Squares of differential operators for a quartic dispersion

(a) On the line, with p = −i d/dx, let H = p⁴ − 3p² + (1/2)x⁴. Enclose E₀, the infimum of ⟨H⟩.
(b) As in (a), with H = p⁴ − 3p² + x⁴.
(c) As in (a), with H = p⁴ − 3p² + 2x⁴.

Bounds are rounded outwards (lower ones down, upper ones up). Gaps and percentages come from the rounded numbers as printed.

(a) H is real, so take ψ real. Products are reduced by parts: ∫fψψ′ = −½∫f′ψ², ∫fψ′ψ″ = −½∫f′ψ′² and ∫fψψ″ = ∫(½f″ψ² − fψ′²).

The squares
  ‖ψ″ + (3/2)ψ‖² = ⟨p⁴ − 3p² + 9/4⟩
  (1/2)‖x²ψ‖² = ⟨(1/2)x⁴⟩
add up to ⟨H + 9/4⟩, so E₀ ≥ −9/4 = −2.25.

Mixing xψ′ into the squares does better:
  ‖ψ″ + (7/10)x²ψ + (47/40)xψ′ + (9/8)ψ‖² = ⟨p⁴ − (31/1600)px²p − (137/40)p² + (49/100)x⁴ − (357/400)x² + 43/32⟩
  (1/100)‖x²ψ + (1/4)xψ′ − (5/4)ψ‖² = ⟨(1/1600)px²p + (1/100)x⁴ − (13/400)x² + 3/160⟩
  (3/160)‖xψ′ + (1/3)ψ‖² = ⟨(3/160)px²p − 1/240⟩
  (17/40)‖ψ′ + (25/17)xψ‖² = ⟨(17/40)p² + (125/136)x² − 5/8⟩
  (1/170)‖xψ‖² = ⟨(1/170)x²⟩
These add up to ⟨H + 11/15⟩, so E₀ ≥ −11/15 > −0.734.

The state e^(−3x²/4) has ⟨p⁴⟩ = 27/16, ⟨p²⟩ = 3/4 and ⟨x⁴⟩ = 1/3, so E₀ ≤ 27/16 − 9/4 + 1/6 = −19/48 < −0.395.

The state (1 − x²/4)e^(−3x²/8) has ⟨p⁴⟩ = 91/64, ⟨p²⟩ = 55/72 and ⟨x⁴⟩ = 44/81, so E₀ ≤ 91/64 − 55/24 + 22/81 = −3101/5184 < −0.598.

So −0.734 ≤ E₀ ≤ −0.598, a gap of 8.5% of the height above the least value of H's Weyl symbol (1.60). Numerically (uncertified) E₀ ≈ −0.6491. On the same scale the lower bounds −2.250 and −0.734 miss it by 100% and 5.3%, and the upper bounds −0.395 and −0.598 by 16% and 3.2%.

(b) The squares
  ‖ψ″ + (3/2)ψ‖² = ⟨p⁴ − 3p² + 9/4⟩
  ‖x²ψ‖² = ⟨x⁴⟩
add up to ⟨H + 9/4⟩, so E₀ ≥ −9/4 = −2.25.

Mixing xψ′ into the squares does better:
  ‖ψ″ + x²ψ + (7/5)xψ′ + (6/5)ψ‖² = ⟨p⁴ − (1/25)px²p − (19/5)p² + x⁴ − (9/5)x² + 44/25⟩
  (1/25)‖xψ′ + (1/2)ψ‖² = ⟨(1/25)px²p − 1/100⟩
  (4/5)‖ψ′ + (3/2)xψ‖² = ⟨(4/5)p² + (9/5)x² − 6/5⟩
These add up to ⟨H + 11/20⟩, so E₀ ≥ −11/20 = −0.55.

The state e^(−3x²/4) has ⟨p⁴⟩ = 27/16, ⟨p²⟩ = 3/4 and ⟨x⁴⟩ = 1/3, so E₀ ≤ 27/16 − 9/4 + 1/3 = −11/48 < −0.229.

The state (1 − x²/5)e^(−2x²/5) has ⟨p⁴⟩ = 524/425, ⟨p²⟩ = 58/85 and ⟨x⁴⟩ = 475/1088, so E₀ ≤ 524/425 − 174/85 + 475/1088 < −0.377.

So −0.550 ≤ E₀ ≤ −0.377, a gap of 9.6% of the height above the least value of H's Weyl symbol (1.80). Numerically (uncertified) E₀ ≈ −0.4482. On the same scale the lower bounds −2.250 and −0.550 miss it by 100% and 5.7%, and the upper bounds −0.229 and −0.377 by 12% and 4.0%.

(c) The squares
  ‖ψ″ + (3/2)ψ‖² = ⟨p⁴ − 3p² + 9/4⟩
  2‖x²ψ‖² = ⟨2x⁴⟩
add up to ⟨H + 9/4⟩, so E₀ ≥ −9/4 = −2.25.

Mixing xψ′ into the squares does better:
  ‖ψ″ + (7/5)x²ψ + (33/20)xψ′ + (13/10)ψ‖² = ⟨p⁴ − (31/400)px²p − (17/4)p² + (49/25)x⁴ − (329/100)x² + 469/200⟩
  (1/25)‖x²ψ + xψ′ − (1/2)ψ‖² = ⟨(1/25)px²p + (1/25)x⁴ − (4/25)x² + 3/100⟩
  (3/80)‖xψ′ + (2/3)ψ‖² = ⟨(3/80)px²p − 1/120⟩
  (5/4)‖ψ′ + (41/25)xψ‖² = ⟨(5/4)p² + (1681/500)x² − 41/20⟩
  (11/125)‖xψ‖² = ⟨(11/125)x²⟩
These add up to ⟨H + 19/60⟩, so E₀ ≥ −19/60 > −0.317.

The state e^(−3x²/4) has ⟨p⁴⟩ = 27/16, ⟨p²⟩ = 3/4 and ⟨x⁴⟩ = 1/3, so E₀ ≤ 27/16 − 9/4 + 2/3 = 5/48 < 0.105.

The state (1 − x²/4)e^(−x²/2) has ⟨p⁴⟩ = 131/68, ⟨p²⟩ = 29/34 and ⟨x⁴⟩ = 19/68, so E₀ ≤ 131/68 − 87/34 + 19/34 = −5/68 < −0.073.

So −0.317 ≤ E₀ ≤ −0.073, a gap of 12% of the height above the least value of H's Weyl symbol (2.12). Numerically (uncertified) E₀ ≈ −0.1339. On the same scale the lower bounds −2.250 and −0.317 miss it by 100% and 8.6%, and the upper bounds 0.105 and −0.073 by 11% and 2.9%.